Temple's bound for an excited level of H₈⁷⁺ as a piece of the square lattice

Nuclei 1–8, each of charge 1, are fixed in the xy plane at (0,0), (1,0), (2,0), (2,1), (3,1), (3,2), (4,2) and (5,2), in units of 0.8. An electron in ℝ³, at distances r₁, …, r₈ from them, has H = −½Δ − 1/r₁ − … − 1/r₈ in atomic units. We enclose the lowest level E that transforms like x under C₂h, about the centroid, from a trial function's mean ⟨H⟩ and variance σ².

Bounds are rounded outwards (lower ones down, upper ones up), and gaps come from the printed numbers. Each basis's ⟨H⟩ and Eckart's numerator are rounded up, and ρ and Eckart's denominator down.

The point group C₂h makes the sites within {1,8}, {2,7}, {3,6} and {4,5} equivalent. The distances, which the sums use unrounded, are
site | to 1 | to 2 | to 3 | to 4 | to 5 | to 6 | to 7 | to 8 | others' charge/distance, summed
1 | 0 | 0.8 | 1.6 | 1.79 | 2.53 | 2.88 | 3.58 | 4.31 | 3.69
2 | 0.8 | 0 | 0.8 | 1.13 | 1.79 | 2.26 | 2.88 | 3.58 | 5.01
3 | 1.6 | 0.8 | 0 | 0.8 | 1.13 | 1.79 | 2.26 | 2.88 | 5.36
4 | 1.79 | 1.13 | 0.8 | 0 | 0.8 | 1.13 | 1.79 | 2.53 | 5.78

All trial functions below have E's symmetry. If ρ is at most the next level of that symmetry, then ⟨(H−E)(H−ρ)⟩ ≥ 0, so E ≥ ⟨H⟩ − σ²/(ρ − ⟨H⟩) once ⟨H⟩ < ρ. Birman–Schwinger with N Sturmian shells on each of the 8 sites and a bounded tail certifies these floors under the first three such levels:
N | lowest | second | third | time
2 | −6.78 | −5.91 | −5.27 | 20 ms
4 | −5.37 | −4.06 | −3.69 | 20 ms
6 | −5.15 | −3.88 | −3.33 | 70 ms
8 | −5.11 | −3.85 | −3.24 | 0.2 s
12 | −5.094 | −3.836 | −3.201 | 2.9 s
So take ρ = −3.84.

As a first trial function u, add up
3e^(−4rᵢ²) for i = 1, and its negative for i = 8;
2e^(−0.5rᵢ²) + 10e^(−4rᵢ²) for i = 2, and its negative for i = 7;
4e^(−0.5rᵢ²) + 10e^(−4rᵢ²) for i = 3, and its negative for i = 6;
7e^(−0.5rᵢ²) + 6e^(−4rᵢ²) for i = 4, and its negative for i = 5.
With T = −½Δ and V = T − H, normalized u has ⟨T⟩ = 1.79, ⟨V⟩ = 6.72, ‖Tu‖² = 8.25, 2⟨Tu,Vu⟩ = 32.52 and ⟨V²⟩ = 50.81. So ⟨H⟩ is in [−4.94, −4.93] and σ² = ‖Hu‖² − ⟨H⟩² ≈ 8.25 − 32.52 + 50.81 − 24.32, from unrounded integrals, is at most 2.22, which gives E ≥ −4.94 − 2.22/1.09 ≥ −6.98.

Now give each site Gaussians with exponents 0.04×2.5ʲ, j = 0–32 for s, 0–16 for p, 0–7 for d and 2–5 for f, and keep their combinations of that symmetry; the interval integrals take 36 s. Temple uses the Ritz vector, and Lehmann's bound is Temple's maximized over the basis, which grows in j or in angular momentum, whichever gives the smaller σ². The split is the percentage of σ² within 0.06 of a site, from 0.06 to 0.6, and beyond 0.6 (uncertified).
basis | size | ⟨H⟩ | σ² ≤ | split | Temple | Lehmann | its gap/(−E)
s, j≤4 | 20 | −5.017 | 1.81 | 39/51/10 | −6.56 | −6.39 | 27%
s, j≤7 | 32 | −5.063 | 0.796 | 69/25/6 | −5.72 | −5.65 | 12%
s, j≤11 | 48 | −5.064 | 0.281 | 39/44/17 | −5.30 | −5.28 | 4.2%
sp, j≤11 | 144 | −5.0886 | 0.115 | 96/3/1 | −5.181 | −5.178 | 1.8%
sp, j≤16 | 204 | −5.0886 | 0.0157 | 75/20/5 | −5.102 | −5.101 | 0.24%
sp, j≤21 | 224 | −5.08866 | 0.00521 | 24/60/16 | −5.0929 | −5.0924 | 0.073%
spd, j≤21 | 320 | −5.08882 | 0.00134 | 88/9/3 | −5.0899 | −5.0899 | 0.021%
spd, j≤26 | 340 | −5.088825 | 0.000294 | 45/41/14 | −5.08907 | −5.08903 | 0.0040%
spdf, j≤26 | 404 | −5.088828 | 0.000158 | 76/17/7 | −5.08896 | −5.08895 | 0.0024%
spdf, j≤32 | 428 | −5.0888287 | 4.63×10⁻⁵ | 18/57/25 | −5.088866 | −5.088863 | 0.00067%
In the last row Temple's bound is 4.63×10⁻⁵/1.25 ≈ 3.7×10⁻⁵ under ⟨H⟩, and beats the Sturmian floor −5.094.

Raising the top exponent from 954 to 93132 divides σ² by 7.3 and lifts Temple's bound by 0.079, while the unrounded ⟨H⟩ moves by 4×10⁻⁶. A missing cusp costs variance in proportion to (charge × ψ)² at the site. The best ψ has |ψ| = 0.25 at {1,8}, |ψ| = 0.64 at {2,7}, |ψ| = 0.63 at {3,6} and |ψ| = 0.34 at {4,5}, which, counting every site, predicts shares of 6%, 42%, 40% and 12%; within 0.06 of the sites, the row sp, j≤11 has 6%, 42%, 40% and 12%.

Leaving out some of the 428 functions moves the two unrounded bounds as follows:
left out | ⟨H⟩ rises by | Lehmann falls by
j>11 | 4.4×10⁻⁶ | 0.086
exponents up to 0.1 | 2.0×10⁻⁷ | 1.3×10⁻⁶
p | 0.00030 | 0.011
d | 7.3×10⁻⁵ | 0.0015
f | 3.1×10⁻⁶ | 7.9×10⁻⁵
those on {1,8} | 0.0015 | 0.0081
those on {2,7} | 0.0097 | 0.20
those on {3,6} | 0.0090 | 0.028
those on {4,5} | 0.0037 | 0.036

The second level's floor from N = 2, −5.91, is under E itself and can't serve as ρ. With ρ = −4.06 from N = 4, Temple's last gap would be 4.5×10⁻⁵ in place of 3.7×10⁻⁵. Lehmann's method with two levels under ρ = −3.21 gives E ≥ −5.088852. Its floor for the second level of this symmetry, with the second Ritz value, puts that level in [−3.833179, −3.833130], which is [1.255649, 1.255722] above E. By Eckart's inequality, at most (⟨H⟩ − E)/(ρ − E) ≤ 2.4×10⁻⁵/1.24 ≤ 2.0×10⁻⁵ of the last Ritz vector's squared norm lies outside the true state. Altogether −5.088852 ≤ E ≤ −5.0888287.